Sum-rule bounds on the polarizability of HBCl⁺

HBCl⁺ is linear, in the order H–B–Cl along z. It has B–H = 1.19 Å and B–Cl = 1.60 Å. Ĥ is the Coulomb Hamiltonian of 8 electrons (14 more are frozen) in 8 orbitals: 6σ² 7σ² 2π⁴ of Hartree–Fock (RHF) in aug-cc-pVDZ, and the 4 virtual combinations spanning their coupled response to an electric field along z. Its rounded integrals define a finite-basis problem, not the continuum one. Energies are in Eh, with totals counted from E(RHF) = −484.470 Eh. The Fock levels are 6σ −0.972 (45% on Cl), 7σ −0.892 (40% on B), 2π −0.796 (87% on Cl), v₁ −0.162, v₂ −0.031 and v₃ 0.150. Percentages are uncertified weights of orbitals on atoms and, below, of vectors in excitations i → a of the RHF determinant (only the largest are listed).

ψ is the lowest of 492 ¹A₁ states (in C₂v). An excited state n, at ω above it, has strength s = |⟨n|Z|ψ⟩|², where Z sums the electrons' coordinates. Bound α_zz = 2Σs/ω in atomic units, from the sums m_k = Σsωᵏ, which are expectation values in ψ, and a sharp floor under ω. Bounds are rounded outwards. Widths are taken from the printed bounds; other table entries, intermediate steps and diagnostics use unrounded values.

Z takes ψ into 491 excited ¹A₁ states, as 47% 2π → v₁, 38% 7σ → v₂ and 11% 6σ → v₃. The lowest (96% 2π → v₁) has ω ≥ Δ = 0.333. Both ψ and Δ come from an untimed diagonalization, and are then verified. The sums are m₀ = 7.29532, m₁ = 4.08053, m₂ = 2.39671 and m₃ = 1.50342. Putting every ω at Δ gives Unsöld's α_zz ≤ 2m₀/Δ = 14.591/0.333 ≈ 43.9. The mean is a₁ = m₁/m₀ = 0.55934, so by convexity α_zz ≥ 14.591/0.55934 ≈ 26.0. With the variance b₁² = m₂/m₀ − a₁² ≈ 0.01567, the worst case is a 2×2 matrix with elements a₁, b₁ and a* that has one level at Δ. That needs a* = 0.333 + 0.01567/(0.55934 − 0.333) ≈ 0.4022, so α_zz ≤ 14.591/(0.55934 − 0.01567/0.4022) ≈ 28.1. From m₃ the true element is a₂ ≈ 0.8651, and 14.591/(0.55934 − 0.01567/0.8651) ≈ 26.95 is a lower bound again. In general the sums through m_2k fix k Lanczos steps, and α_zz = 2m₀/(a₁ − b₁²/(a₂ − b₂²/…)). As the derivatives of 1/ω alternate in sign, this is too low when cut off after a_k (Gauss), and too high when closed by the a* that puts a pole at Δ (Radau):
k | a_k | b_k | a* | α_zz ≥ | ≤ | width/middle
1 | 0.5593 | 0.1252 | 0.4022 | 26.0 | 28.1 | 7.8%
2 | 0.8651 | 0.4739 | 0.8181 | 26.95 | 27.39 | 1.6%
3 | 1.755 | 0.6513 | 0.7857 | 27.116 | 27.207 | 0.34%
4 | 1.664 | 0.7967 | 1.056 | 27.148 | 27.175 | 0.099%
5 | 2.037 | 0.7544 | 0.9131 | 27.1583 | 27.1647 | 0.024%

The 5 steps take 2 ms. At k = 2, Gauss puts the rounded strengths 6.470 at 0.515 and 0.825 at 0.910, and Radau 0.987 at 0.333, 6.205 at 0.583 and 0.102 at 1.327. The uncertified spectrum's main lines are 2.35 at 0.432 (88% 2π → v₁), 3.93 at 0.576 (90% 7σ → v₂) and 0.387 at 0.670 (82% 6σ → v₂). Radau's pole at Δ gives 22% of its bound, but that level is dark. The upper side has 53% of the unrounded slack. The oscillator strengths sum to 2m₁ = 8.16, against 8 active electrons.

For comparison, coupled Hartree–Fock with all electrons and all of aug-cc-pVDZ gives α_zz = 26.8 (uncertified). At a frequency ν < 0.333, 2/ω becomes 1/(ω − ν) + 1/(ω + ν). At k = 5, the ν² coefficient of α_zz lies in [103.97, 104.66], and α_zz(ν) in:
ν | k = 1 | k = 2 | k = 5
0.1 | [26.9, 29.6] | [27.96, 28.62] | [28.244, 28.260]
0.2 | [29.9, 35.9] | [31.5, 33.6] | [32.18, 32.30]
0.3 | [36.6, 77.6] | [40.1, 60.7] | [42.7, 45.6]

Changing B–Cl from 1.60 Å, with new orbitals:
B–Cl | Δ | m₀ | a₁ | b₁ | α_zz at k = 1 | at k = 5
1.40 Å | 0.381 | 6.726 | 0.5964 | 0.123 | [22.5, 23.9] | [23.2942, 23.2965]
1.90 Å | 0.298 | 8.012 | 0.5023 | 0.109 | [31.9, 34.2] | [32.958, 32.971]

So α_zz rises at each step from 1.40 Å to 1.90 Å.